Covering a molecule with small reduced density matrices: the valence electrons of CrH₂⁺

CrH₂⁺, linear at the metal. It lies along z. Bond lengths in Å: Cr–H2, Cr–H3 1.65. We keep 7 electrons in 8 localized ROHF/def2-SVP orbitals of the quartet, and freeze the other 18. Filled in the mean field: 1 = σ(Cr–H2), 2 = σ(Cr–H3). Half filled: 3 = dxz(Cr), 4 = dx²−y²(Cr), 5 = dxy(Cr). Empty: 6 = sd(Cr), 7 = dyz(Cr), 8 = σ*(H2–Cr–H3).

H = Σ h_pq E_pq + ½ Σ (pq|rs)(E_pq E_rs − δ_qr E_ps), where E_pq = a_p†a_q + b_p†b_q, and a and b annihilate up and down electrons. Our bounds are for this finite model, defined by these rounded integrals, with h_pq = h_qp, (pq|rs) = (qp|rs) = (rs|pq) and all others zero. Repulsion integrals under 12 were replaced by their mean field. All energies are in millihartree.
h11 = −2893, h22 = −2893, h33 = −4096, h44 = −4025, h55 = −4042, h66 = −2655, h77 = −3939, h88 = −2848, h12 = −329, h14 = −122, h16 = 298, h18 = 415, h24 = −122, h26 = 298, h28 = 415, h46 = −70, h48 = −30, h68 = −673
(11|11) = 544, (11|22) = 234, (11|33) = 408, (11|44) = 387, (11|55) = 387, (11|66) = 291, (11|77) = 398, (11|88) = 398, (22|22) = 544, (22|33) = 408, (22|44) = 387, (22|55) = 387, (22|66) = 291, (22|77) = 398, (22|88) = 398, (33|33) = 846, (33|44) = 765, (33|55) = 776, (33|66) = 433, (33|77) = 727, (33|88) = 519, (44|44) = 827, (44|55) = 796, (44|66) = 425, (44|77) = 726, (44|88) = 495, (55|55) = 841, (55|66) = 429, (55|77) = 725, (55|88) = 497, (66|66) = 319, (66|77) = 411, (66|88) = 327, (77|77) = 738, (77|88) = 490, (88|88) = 458
(12|12) = 14, (16|16) = 15, (18|18) = 101, (26|26) = 15, (28|28) = 101, (34|34) = 36, (35|35) = 33, (37|37) = 30, (45|45) = 19, (46|46) = 16, (47|47) = 27, (48|48) = 18, (56|56) = 14, (57|57) = 30, (58|58) = 16, (68|68) = 47, (78|78) = 12
(11|12) = 14, (11|16) = −21, (11|18) = 76, (11|24) = 15, (11|26) = −34, (11|28) = −72, (11|68) = 42, (22|12) = 14, (22|14) = 15, (22|16) = −34, (22|18) = −72, (22|26) = −21, (22|28) = 76, (22|68) = 42, (33|12) = 77, (33|14) = 26, (33|16) = −75, (33|18) = −128, (33|24) = 26, (33|26) = −75, (33|28) = −128, (33|46) = 35, (33|68) = 154, (44|12) = 72, (44|14) = 33, (44|16) = −67, (44|18) = −121, (44|24) = 33, (44|26) = −67, (44|28) = −121, (44|46) = 32, (44|68) = 139, (55|12) = 72, (55|14) = 29, (55|16) = −68, (55|18) = −123, (55|24) = 29, (55|26) = −68, (55|28) = −123, (55|46) = 34, (55|68) = 141, (66|12) = 29, (66|16) = −26, (66|18) = −49, (66|26) = −26, (66|28) = −49, (66|46) = 13, (66|68) = 56, (77|12) = 69, (77|14) = 32, (77|16) = −65, (77|18) = −113, (77|24) = 32, (77|26) = −65, (77|28) = −113, (77|46) = 16, (77|68) = 133, (88|12) = 30, (88|16) = −46, (88|18) = −28, (88|26) = −46, (88|28) = −28, (88|46) = 15, (88|68) = 77
(12|18) = −26, (12|28) = −26, (12|68) = 23, (14|18) = −15, (16|18) = 17, (16|28) = 16, (16|68) = −22, (18|26) = 16, (18|68) = −41, (24|28) = −15, (26|28) = 17, (26|68) = −22, (28|68) = −41, (34|57) = 15, (35|47) = −12

We want to raise a lower bound on the energy E of the lowest quartet by treating small clusters of orbitals exactly. Which clusters should they be, and how much does it matter that they agree where they overlap? The variational 2-RDM (two-electron reduced density matrix) lower bound, or bootstrap, is a semidefinite program. Its unknowns are the one- and two-body moments (expectation values), and it minimizes ⟨H⟩ under conditions that the true state meets. The moments that it finds, the minimizer, need not be those of any state. They can be taken real, and averaged over spin rotations and the changes of orbitals' signs that leave H unchanged. For an open shell, averaging over rotations makes the program smaller but the bound weaker. We start with the sum rules ⟨N⟩ = 7, ⟨E_pq N⟩ = 7⟨E_pq⟩ and ⟨S²⟩ = 15/4, and with ⟨O†O⟩ ≥ 0 for every O that removes two electrons (the P condition), adds two (Q) or moves one (G). At each step we try several further conditions, and keep the cheapest that gains at least half as much as the best.

For orbital 1, say, α1 = a1†a1, β1 = b1†b1, α1′ = 1 − α1, n1 = E11, m1 = 2 − n1, q1 = n1 − 1, S1 is its spin, and s1 and d1 project on single and double occupation. A configuration lists the number of electrons in each orbital. The upper bound comes from a truncated configuration-interaction (CI) trial state, here multireference CISD (up to two electrons moved from 21111010 or 12111010), at −14815.366. Its main configurations, with their weights rounded down, are 21111010 38.8%, 12111010 38.8%, 11111110 7.3%, 20111011 2.7%, 02111011 2.7%, 11111011 2.5%. We build several such states with the help of full CI, which is affordable here, and pick one with a small error. Full CI also guides the search, by showing how much is left to gain. Numbers are computed in floating point unless they are called proved. Proved bounds are rounded outwards. Unproved energies and gains can be off by 1 in their last digit, as we round them so that they add up. Working uses the printed numbers, an expectation value given without working uses the unrounded moments, and a 0 may be a small number rounded.

Step 1. P, Q and G give −14849.515, which leaves a gap of 34.149. We show a few of the moments, rounded, in units of 10⁻³. We mostly pick ones that differ a lot from the trial state's, or that a test below depends on.
moment | meaning | trial state | minimizer
d6 | sd(Cr) doubly occupied | 2 | 58
q5 | excess electrons in dxy(Cr) | 0 | −127
q4q5 | excess electrons in dx²−y²(Cr) times excess electrons in dxy(Cr) | 0 | −102
S1·S5 | spin correlation of σ(Cr–H2) and dxy(Cr) | −185 | 20
S2·S5 | spin correlation of σ(Cr–H3) and dxy(Cr) | −185 | 20
S5·S6 | spin correlation of dxy(Cr) and sd(Cr) | 24 | 80
E86 | an electron from sd(Cr) to σ*(H2–Cr–H3) | 78 | 120
Against the trial state, the minimizer changes the terms of H that move no electrons by +28.33. Among the others, it saves most on moving an electron from sd(Cr) to σ*(H2–Cr–H3) (−34.63), then a pair from σ(Cr–H2) to σ*(H2–Cr–H3) (−15.93), then a pair from σ(Cr–H3) to σ*(H2–Cr–H3) (−15.93).

Erdahl's T1 condition is ⟨O†O + OO†⟩ ≥ 0 for any sum O of products of three annihilators. The three-body terms cancel. T2 is like T1, but for products of a creator followed by two annihilators. The negative eigenvalues of the whole T1 matrix, over spin orbitals, add up to −1861 in those units, with most weight on products of the orbitals 135 (6%), 235 (6%), 126 (4%) and 148 (4%). Those of T2 add up to −7954, led by 3†35 (2%), 3†37 (2%), 6†56 (1%) and 4†18 (1%).

To find the numbered tests, we scan thousands of simple inequalities at the minimizer, and pick a few that it breaks, favouring short ones with a large estimated gain.

(1) The spin of dxy(Cr) can couple to sd(Cr) only while that holds one electron, and S5·S6 is −¾ in a singlet and ¼ in a triplet. So S5·S6 ≤ ¼ s6.
⟨¼ s6 − S5·S6⟩ = ¼(211) − 80 = −27.25, which is impossible. The trial state gives 9.3.

(2) X = −q4 − q5, or 2 less the electrons in dx²−y²(Cr) and dxy(Cr), takes integer values, so X² ≥ X.
⟨X⟩ = ⟨−q4 − q5⟩ = −(−170) − (−127) = 297
⟨X²⟩ = ⟨2 − s4 − s5 + 2 q4q5⟩ = 2000 − 814 − 861 + 2(−102) = 121
⟨½X(X − 1)⟩ = ½(121) − ½(297) = −88, which is impossible. The trial state gives 1.7.

We can ask that a few orbitals have a positive reduced density matrix, with only the electron numbers and spins that the other orbitals can complete. Its higher moments are new unknowns, shared with any other condition on those orbitals.
A condition's cost is its number of Lagrange multipliers: one for an equation or inequality, and r(r + 1)/2 for each spin block with r rows, which makes 6304 for P, Q and G. Its least eigenvalue is that of its matrix at the current minimizer, in the moments' units, with a row for each distinct product of operators. Its gain is the rise in the bound when we add it and solve again. A density matrix has a row for each allowed state. Higher moments are chosen to make the least eigenvalue as large as possible, even where kept conditions share them.
We rank the small sets of orbitals by an estimate of their gain, and try the leading ones and a few others. Once we have kept two sets of four orbitals, we rank only sets of three, and try a set of four only if a test points to it or it was a runner-up in the last step.
condition | cost | least eigenvalue | gain
density matrix of {4,5} | 15 | −11 | 2.287
density matrix of {5,6} | 15 | −14 | 0.704
density matrix of {1,2,4} | 104 | −2.2 | 0.968
density matrix of {1,2,6} | 104 | −2.3 | 0.207
density matrix of {1,6,8} | 104 | −2.2 | 3.035
density matrix of {5,6,8} | 104 | −6.3 | 1.537
density matrix of {1,2,4,8} | 878 | −0.91 | 8.414
density matrix of {1,2,6,8} | 878 | −1.4 | 19.252
We keep the density matrix of {1,2,6,8}, and the gap falls to 14.897.

T2′ extends T2 by letting each of its two squares add its own single annihilators, on any of the same orbitals, to O. Braces limit O to some orbitals. Doublet or quartet limits O to that spin. An independent density matrix keeps its higher moments to itself, which matters only if it has two or more orbitals in common with another. Three-positivity is ⟨O†O⟩ ≥ 0 for every O with terms of degree one and three, with the three-body moments as new unknowns.
How much of that density matrix was needed? Each of these follows from it, and is tried in its place.
condition | cost | least eigenvalue | gain | part of its gain
T1 on {1,2,6,8} | 220 | −26 | 5.423 | 28%
quartet T2 on {1,2,6,8} | 300 | −24 | 2.710 | 14%
density matrices of {1,2,6}, {1,2,8}, {1,6,8} and {2,6,8} | 416 | −2.3 | 6.064 | 31%
independent density matrices of {1,2,6}, {1,2,8}, {1,6,8} and {2,6,8} | 416 | – | 5.983 | 31%
T2′ on {1,2,6,8} | 2928 | −63 | 12.718 | 66%
T1 on {1,2,6,8} plus T2′ on {1,2,6,8} | 3148 | – | 15.449 | 80%
three-positivity on {1,2,6,8} | 5732 | −39 | 17.869 | 93%

Step 2.
moment | meaning | trial state | minimizer
q5 | excess electrons in dxy(Cr) | 0 | −98
q4q5 | excess electrons in dx²−y²(Cr) times excess electrons in dxy(Cr) | 0 | −77
S1·S7 | spin correlation of σ(Cr–H2) and dyz(Cr) | −185 | −36
S2·S7 | spin correlation of σ(Cr–H3) and dyz(Cr) | −185 | −36
E86 | an electron from sd(Cr) to σ*(H2–Cr–H3) | 78 | 143

(3) X = −q4 − q5 − q7, or 3 less the electrons in dx²−y²(Cr), dxy(Cr) and dyz(Cr), takes integer values, so X² ≥ X.
⟨X⟩ = ⟨−q4 − q5 − q7⟩ = −(−151) − (−98) − (−99) = 348
⟨X²⟩ = ⟨3 − s4 − s5 − s7 + 2 q4q5 + 2 q4q7 + 2 q5q7⟩ = 3000 − 836 − 897 − 883 + 2(−77) + 2(10) + 2(−12) = 226
⟨½X(X − 1)⟩ = ½(226) − ½(348) = −61, which is impossible. The trial state gives 1.7.

(4) An orbital that is empty or doubly occupied acts as a spin ½ (Anderson's pseudospin), which adding a pair flips. W = ¼[(n5 − 1)(n6 − 1) − (E56² + E65²)] is a product of the pseudospins of dxy(Cr) and sd(Cr). It is ¼ or −¾ if neither is singly occupied, and otherwise 0. So W ≤ ¼(1 − s5).
⟨¼(1 − s5) − W⟩ = ⟨¼ + ¼ q5 − ¼ s5 − ¼ q5n6 + ½ E65²⟩ = 250 + ¼(−98) − ¼(897) − ¼(−5) + ½(−20) = −7.5, which is impossible. The trial state gives 0.

condition | cost | least eigenvalue | gain if independent | gain
density matrix of {5,6} | 15 | −9.4 | – | 0.376
density matrix of {3,4,7} | 104 | −0.27 | – | 0.014
density matrix of {3,5,6} | 104 | −5.1 | – | 0.522
density matrix of {3,7,8} | 104 | −2.7 | – | 0.251
density matrix of {4,5,7} | 104 | −2.3 | – | 2.686
density matrix of {5,6,7} | 104 | −5.0 | – | 0.551
density matrix of {1,2,4,8} | 878 | −0.69 | 1.935 | 2.833
density matrix of {3,5,6,7} | 878 | −1.6 | – | 0.858
density matrix of {3,5,6,8} | 878 | −2.0 | 0.865 | 0.880
We keep the density matrix of {4,5,7}, and the gap falls to 12.211.

Step 3. The unit is now 10⁻⁴.
moment | meaning | trial state | minimizer
q7 | excess electrons in dyz(Cr) | 0 | −1040
S1·S7 | spin correlation of σ(Cr–H2) and dyz(Cr) | −1850 | −473
S2·S7 | spin correlation of σ(Cr–H3) and dyz(Cr) | −1850 | −473
E86 | an electron from sd(Cr) to σ*(H2–Cr–H3) | 782 | 1411
E41q7 | an electron from σ(Cr–H2) to dx²−y²(Cr), times excess electrons in dyz(Cr) | 0 | −820

The negative eigenvalues of T1 add up to −9055, led by 137 (8%), 237 (8%), 135 (6%) and 235 (6%). Those of T2 add up to −42570, led by 3†37 (3%), 3†35 (3%), 3†34 (3%) and 3†33 (2%).

(5) This tests the amplitude for moving an electron from σ(Cr–H2) to dx²−y²(Cr) with the T1 operators u = a1a7b7, v = a2a7b7 and w = a4a7b7, writing (u,v) for ⟨u†v + vu†⟩.
(u,u) = ⟨α1α7β7 + α1′α7′β7′⟩ = ⟨½ + ½ q7 − ½ s7 − ½ m1q7⟩ = 5000 + ½(−1040) − ½(8822) − ½(−157) = 147.5
(v,v) = ⟨α2α7β7 + α2′α7′β7′⟩ = ⟨½ + ½ q7 − ½ s7 − ½ m2q7⟩ = 5000 + ½(−1040) − ½(8822) − ½(−157) = 147.5
(w,w) = ⟨α4α7β7 + α4′α7′β7′⟩ = ⟨½ − ½ s7 + ½ q4q7⟩ = 5000 − ½(8822) + ½(32) = 605
(u,v) = ⟨−a2†a1 + a2†a1α7 + a2†a1β7⟩ = ⟨½ E21q7⟩ = ½(−273) = −136.5
(u,w) = ⟨−a4†a1 + a4†a1α7 + a4†a1β7⟩ = ⟨½ E41q7⟩ = ½(−820) = −410
(v,w) = ⟨−a4†a2 + a4†a2α7 + a4†a2β7⟩ = ⟨½ E42q7⟩ = ½(−820) = −410
For O = u + v + w, (O,O) = 147.5 + 147.5 + 605 + 2(−136.5) + 2(−410) + 2(−410) = −1013, which is impossible. The trial state gives 0.

condition | cost | least eigenvalue | gain if independent | gain
density matrix of {3,5,8} | 104 | −18 | – | 0.192
density matrix of {3,7,8} | 104 | −19 | – | 0.194
density matrix of {5,6,7} | 104 | −42 | 0.305 | 0.338
density matrix of {5,7,8} | 104 | −0.82 | 0.008 | 0.009
density matrix of {1,2,4,6} | 878 | −7.4 | 2.438 | 3.439
density matrix of {1,2,4,7} | 878 | −7.5 | 1.734 | 1.973
density matrix of {1,2,4,8} | 878 | −6.6 | 2.148 | 2.852
density matrix of {3,5,6,8} | 878 | −16 | 0.776 | 0.790
We keep the density matrix of {1,2,4,6}, and the gap falls to 8.772.

Step 4.
moment | meaning | trial state | minimizer
q7 | excess electrons in dyz(Cr) | 0 | −550
S1·S5 | spin correlation of σ(Cr–H2) and dxy(Cr) | −1845 | −847
S2·S5 | spin correlation of σ(Cr–H3) and dxy(Cr) | −1845 | −847
E86 | an electron from sd(Cr) to σ*(H2–Cr–H3) | 782 | 1165
E42q7 | an electron from σ(Cr–H3) to dx²−y²(Cr), times excess electrons in dyz(Cr) | 0 | −572
Against the trial state, the minimizer changes the terms of H that move no electrons by +16.92. Among the others, it saves most on moving an electron from sd(Cr) to σ*(H2–Cr–H3) (−15.99).

(6) This tests the amplitude for moving an electron from σ(Cr–H3) to dx²−y²(Cr) with the T1 operators u = a2a7b7, v = a2a3b3 and w = a4a7b7.
(u,u) = ⟨α2α7β7 + α2′α7′β7′⟩ = ⟨½ + ½ q7 − ½ s7 − ½ m2q7⟩ = 5000 + ½(−550) − ½(9246) − ½(−1) = 102.5
(v,v) = ⟨α2α3β3 + α2′α3′β3′⟩ = ⟨½ + ½ q3 − ½ s3 − ½ m2q3⟩ = 5000 + ½(−352) − ½(9348) − ½(−101) = 200.5
(w,w) = ⟨α4α7β7 + α4′α7′β7′⟩ = ⟨½ − ½ s7 + ½ q4q7⟩ = 5000 − ½(9246) + ½(−12) = 371
(u,v) = ⟨a7†b7†b3a3⟩ = ⟨½ E73²⟩ = ½(−214) = −107
(u,w) = ⟨−a4†a2 + a4†a2α7 + a4†a2β7⟩ = ⟨½ E42q7⟩ = ½(−572) = −286
(v,w) = 0
For O = 2u + v + w, (O,O) = 4(102.5) + 200.5 + 371 + 4(−107) + 4(−286) + 2(0) = −590.5, which is impossible. The trial state gives 0.

condition | cost | least eigenvalue | gain if independent | gain
density matrix of {3,5,8} | 104 | −12 | – | 0.129
density matrix of {3,7,8} | 104 | −18 | – | 0.374
density matrix of {4,6,8} | 104 | −7.6 | 0.104 | 0.107
density matrix of {5,6,7} | 104 | −26 | 0.220 | 0.221
density matrix of {1,2,4,7} | 878 | −5.2 | 0.756 | 1.028
density matrix of {1,2,4,8} | 878 | −3.9 | 0.945 | 1.689
density matrix of {2,3,4,7} | 878 | −11 | 0.274 | 0.362
The last addition has raised the gain of the density matrix of {3,7,8} from 0.194 to 0.374. We keep the density matrix of {1,2,4,8}, and the gap falls to 7.083.

Step 5.
moment | meaning | trial state | minimizer
S1·S3 | spin correlation of σ(Cr–H2) and dxz(Cr) | −1881 | −3274
S2·S3 | spin correlation of σ(Cr–H3) and dxz(Cr) | −1881 | −3274
E86 | an electron from sd(Cr) to σ*(H2–Cr–H3) | 782 | 1180
E31E23 | electrons from σ(Cr–H2) to dxz(Cr) and from dxz(Cr) to σ(Cr–H3) | −5720 | −7796
E51E25 | electrons from σ(Cr–H2) to dxy(Cr) and from dxy(Cr) to σ(Cr–H3) | −5614 | −3226

The negative eigenvalues of T1 add up to −6626, led by 134 (11%), 234 (11%), 137 (11%) and 237 (11%). Those of T2 add up to −34567, led by 3†35 (5%), 3†37 (5%), 3†34 (5%) and 3†33 (3%).

(7) This tests the amplitude for moving an electron from σ(Cr–H2) to σ(Cr–H3) with the T1 operators u = a2a3b5, v = a1a3b5 and w = a2b3a5.
(u,u) = ⟨α2α3β5 + α2′α3′β5′⟩ = ⟨¼ + ¼ q3 + ¼ q5 − ¼ m2q3 − ¼ m2q5 + ¼ q3q5 + ⅓ S2·S3 − ⅓ S2·S5 − ⅓ S3·S5⟩ = 916
(v,v) = ⟨α1α3β5 + α1′α3′β5′⟩ = ⟨¼ + ¼ q3 + ¼ q5 − ¼ m1q3 − ¼ m1q5 + ¼ q3q5 + ⅓ S1·S3 − ⅓ S1·S5 − ⅓ S3·S5⟩ = 916
(w,w) = ⟨α2β3α5 + α2′β3′α5′⟩ = ⟨¼ + ¼ q3 + ¼ q5 − ¼ m2q3 − ¼ m2q5 + ¼ q3q5 − ⅓ S2·S3 + ⅓ S2·S5 − ⅓ S3·S5⟩ = 2360
(u,v) = ⟨−a2†a1 + a2†a1α3 + a2†a1β5⟩ = ⟨⅙ E21q3 + ⅓ E21q5 − ⅙ E31E23 + ⅙ E51E25⟩ = 776
(u,w) = ⟨−a3†b5†b3a5⟩ = ⟨⅔ S3·S5⟩ = 1566
(v,w) = 0
For O = 3u − 2v − 2w, (O,O) = 9(916) + 4(916) + 4(2360) − 12(776) − 12(1566) + 8(0) = −6756, which is impossible. The trial state gives 8025.

condition | cost | least eigenvalue | gain if independent | gain
density matrix of {3,5,8} | 104 | −15 | – | 0.287
density matrix of {3,7,8} | 104 | −17 | – | 0.432
density matrix of {5,6,7} | 104 | −19 | 0.170 | 0.171
density matrix of {6,7,8} | 104 | −3.0 | 0.025 | 0.026
density matrix of {1,2,3,5} | 878 | −23 | 0.266 | 0.266
density matrix of {1,2,4,7} | 878 | −3.8 | 0.467 | 0.650
The last addition has raised the gain of the density matrix of {3,5,8} from 0.129 to 0.287. We keep the density matrix of {3,7,8}, and the gap falls to 6.651.

These five additions cost 2842. Leaving out each addition in turn would lose 12.651, 2.034, 2.403, 1.747 and 0.432. For comparison, P, Q and G would leave 17.600 with all of T1 at a cost of 15792, or 3.841 with all of T2′ at a cost of 164856.

For the member of the multiplet with Sz = S, which S₊ annihilates, instead of the average over rotations, P, Q and G alone would cost 18200 and leave an energy gap of 17.736.

For the conditions that we kept, the Lagrange multipliers write H as a constant plus terms with nonnegative expectation values (a sum-of-squares certificate, too long to print). Rounding them and the trial state, checking in exact arithmetic and rounding the result outwards proves −14822.018 ≤ E ≤ −14815.366.
Evaluating the certificate in the trial state shows where the remaining gap is, rounded so as to add up: 0.849 in P, 0.646 in Q, 2.137 in G, 0.968 in the density matrix of {1,2,6,8}, 0.100 in the density matrix of {4,5,7}, 0.929 in the density matrix of {1,2,4,6}, 0.941 in the density matrix of {1,2,4,8} and 0.081 in the density matrix of {3,7,8}. Full CI gives −14815.772, so 0.406 of the gap is the trial state's own error.